Weighted clusters for the spin-1/2 Heisenberg model in a field on the stacked J₁–J₂ honeycomb lattice, J = (1, 1, 1), h = 2.5

Spins 1/2 sit on the infinite stacked J₁–J₂ honeycomb lattice (identical layers directly above each other). Its 3D cell has two sites (A1, A2), and A2(−1,0,0) is A2 shifted by (−1,0,0) cells. Each cell's eleven bonds form three symmetry classes:
class 1, J₁ = 1: A1–A2, A1–A2(−1,0,0), A1–A2(0,−1,0) (in a layer, making sheets)
class 2, J₂ = 1: A1–A1(1,0,0), A1–A1(0,1,0), A1–A1(1,−1,0), A2–A2(1,0,0), A2–A2(0,1,0), A2–A2(1,−1,0) (in a layer, making sheets)
class 3, J₃ = 1: A1–A1(0,0,1), A2–A2(0,0,1) (between layers, making chains)
H = Σ J Sᵢ·Sⱼ − h Σ Sᶻᵢ counts each bond once, with h = 2.5 and ħ = 1. Bound the ground-state energy per site, e.

Bounds are rounded outwards (lower ones down, upper ones up). Gaps and percentages come from the printed numbers.

Let c₁, c₂, c₃ be the means of ⟨S·S⟩ over each class and m that of ⟨Sᶻ⟩ over the sites. Then e = 1.5 c₁ + 3c₂ + c₃ − 2.5 m. Let each bond take the field (5/22)|J| from each end. One bond splits by its total Sᶻ, with levels −0.75, 0.25, 1/44, 21/44. Term by term, e ≥ −(11/2) × 0.75 = −4.1250.

Any state bounds e from above. These repeat a unit along the given cell vectors, perhaps with commuting or disjoint gates on top, so that interval arithmetic can evaluate them on the infinite lattice.
optimized unit | repeated by | e ≤
four unentangled spins | (1,0,0) (0,1,1) (0,1,−1) | −0.8203
four spins with 22 commuting gates exp(−iθSᶻSᶻ), one a bond, in local axes | (1,0,0) (0,1,1) (0,1,−1) | −0.9589
one 16-site cluster | (1,0,2) (1,0,−2) (1,−2,0) | −0.9061
one 16-site cluster joined by four 4-site gates | (1,0,2) (1,0,−2) (1,−2,0) | −0.9408

For Anderson's cluster bound, spread one cell's total couplings, 3 for c₁, 6 for c₂, 2 for c₃ and −5 for m, over the matching terms in a cluster, to make an operator W. Averaged over its symmetry copies, ⟨W⟩ = 2e in the ground state, so e ≥ λ/2 for its lowest eigenvalue λ. The weights can be tuned, and other terms added with weights that cancel over equivalent places, since neither changes that average. These are six of 47 clusters tried with tuned weights, each the best trade-off of bound and simplicity in its size range, except V, picked as a weaker contrast:
I, a square with two of its 30 neighbours: A1, A1(1,0,0), A1(1,0,1), A1(0,0,1), A2, A1(0,1,0)
II, a class-3 bond with six of its 20 neighbours: A1, A1(0,0,1), A2, A2(−1,0,0), A2(0,−1,0), A2(0,0,1), A2(−1,0,1), A2(0,−1,1)
III, a square with six of its 30 neighbours: A1, A1(1,0,0), A1(1,0,1), A1(0,0,1), A2, A2(0,0,1), A1(0,1,0), A1(0,1,1), A1(1,−1,0), A1(1,−1,1)
IV, A1 with its eleven neighbours: A1, A1(0,0,1), A1(0,0,−1), A2, A2(−1,0,0), A2(0,−1,0), A1(1,0,0), A1(−1,0,0), A1(0,1,0), A1(0,−1,0), A1(1,−1,0), A1(−1,1,0)
V, a square with eight of its 30 neighbours: A1, A1(1,0,0), A1(1,0,1), A1(0,0,1), A2, A2(0,0,1), A1(1,−1,0), A1(1,−1,1), A2(0,−1,0), A2(1,−1,0), A2(0,−1,1), A2(1,−1,1)
VI, A1 with its eleven neighbours and two further sites: A1, A1(0,0,1), A1(0,0,−1), A1(0,0,2), A1(0,0,−2), A2, A2(−1,0,0), A2(0,−1,0), A1(1,0,0), A1(−1,0,0), A1(0,1,0), A1(0,−1,0), A1(1,−1,0), A1(−1,1,0)

The table has certified lower bounds on e, with the number of free weights in brackets. The gap is from a row's best bound to the best trial state's energy, relative to that energy's magnitude, 0.9589.
cluster | sites | bonds by class | equal weights | tuned weights | added pair terms | added three-site terms | gap | seconds
I | 6 | 3+4+2 | −1.6715 | −1.4781 (6) | −1.4524 (14) | −1.4236 (35) | 48% | 0.3
II | 8 | 6+6+4 | −1.4218 | −1.3781 (2) | −1.3722 (4) | −1.3525 (8) | 41% | 0.7
III | 10 | 6+10+5 | −1.4994 | −1.3246 (9) | −1.3118 (27) | −1.2968 (85) | 35% | 5
IV | 12 | 9+15+2 | −1.6060 | −1.1775 (7) | −1.1747 (15) | −1.1653 (46) | 22% | 6
V | 12 | 12+12+6 | −1.3966 | none free | none free | none free | 46% | 0.5
VI | 14 | 9+15+4 | −1.4541 | −1.1718 (9) | −1.1639 (21) | not run | 21% | 12
On VI, tuned weights close 57% of the gap from −1.4541 and added pair terms 1.6%. The 10 sites of III beat the 12 of V by 0.0998.

Number the sites of IV from 1 to 12. Each row's terms share its weight evenly.
for | terms | equal weight | mean in a ground state of that W | tuned weight
c₁ | 1–4, 1–5, 1–6 | 1 | −0.072 | 1.837
c₁ | 4–7, 4–9, 5–8, 5–12, 6–10, 6–11 | 2 | −0.091 | 1.163
c₂ | 1–7, 1–8, 1–9, 1–10, 1–11, 1–12 | 2.4 | −0.081 | 4.434
c₂ | 4–5, 4–6, 5–6 | 1.2 | −0.221 | 0.303
c₂ | 7–9, 8–12, 10–11 | 1.2 | −0.321 | 0.75
c₂ | 7–11, 8–10, 9–12 | 1.2 | −0.301 | 0.513
c₃ | 1–2, 1–3 | 2 | −0.460 | 2
m | 1 | −5/12 | −0.290 | −2.179
m | 2, 3 | −5/6 | 0.408 | −0.616
m | 4, 5, 6 | −1.25 | 0.162 | −0.684
m | 7, 8, 9, 10, 11, 12 | −2.5 | 0.165 | −1.521
Equal weights let m be −0.290 on site 1 but 0.408 on the equivalent site 2. Tuning gives these two terms the weights −2.2 and −0.31, and both means become 0.127 in a mixture of the tuned W's lowest states. For total Sᶻ = −1, 0, 1, 2, 3, W's lowest levels are −2.3152, −2.3549, −2.3549, −2.3548, −2.3347, and no other sector goes below the least of them. With these rounded weights, interval Cholesky factorization proves W ≥ −2.3549, so e ≥ −1.1775.

That optimum still tells apart operators that the lattice makes equivalent. Added terms equalize the set below, the best of up to four tried, using three of the eight further free weights.
added terms | mean beforehand | weight
SˣSˣ + SʸSʸ on 1–7, 1–8, 1–9, 1–10, 1–11, 1–12 | −0.117 | −0.175
SˣSˣ + SʸSʸ on 4–5, 4–6, 5–6 | −0.096 | −0.108
SˣSˣ + SʸSʸ on 7–9, 8–12, 10–11 | −0.081 | 0.183
SˣSˣ + SʸSʸ on 7–11, 8–10, 9–12 | −0.081 | 0.1
The eleven earlier weights are now 1.835, 1.165, 4.498, 0.435, 0.56, 0.507, 2, −2.196, −0.654, −0.693, −1.457. With this rounding, W ≥ −2.3494, so e ≥ −1.1747, a gain of 0.0028.

The best lower bound is the table's entry for VI with added pair terms, whose certificate isn't printed. So −1.1639 ≤ e ≤ −0.9589, which is 0.1386 to 0.3436 below the unentangled state's −0.8203.
uncertified mean | optimum of cluster VI | best trial state | difference × coefficient in e
c₁ | −0.0900 | −0.0793 | 0.0161
c₂ | −0.1373 | −0.0847 | 0.1578
c₃ | −0.3152 | −0.2574 | 0.0578
m | 0.1207 | 0.1315 | −0.0270
The last column adds up to 0.2047, which differs from cluster VI's gap of 0.2050 owing to rounding.

Retuning cluster IV, without added terms, at other values of h gives these bounds, beside its uncertified means:
h | e ≥ | c₁ | c₂ | c₃ | m
1 | −1.0436 | −0.11 | −0.15 | −0.36 | 0.05
1.5 | −1.0753 | −0.11 | −0.15 | −0.35 | 0.07
2 | −1.1203 | −0.10 | −0.14 | −0.34 | 0.10
3 | −1.2489 | −0.08 | −0.12 | −0.30 | 0.16
3.5 | −1.3303 | −0.07 | −0.11 | −0.30 | 0.17
4.5 | −1.5310 | −0.03 | −0.07 | −0.23 | 0.23
Used as a trial state at another h, the original ground state has energy e + (−m)(h − 2.5), which can't be below that row's bound. Since e ≤ −0.9589, h = 4.5 gives m ≤ (−1.5310 + 0.9589)/(−2) ≤ 0.287 and h = 1 gives m ≥ (−1.0436 + 0.9589)/1.5 ≥ −0.057.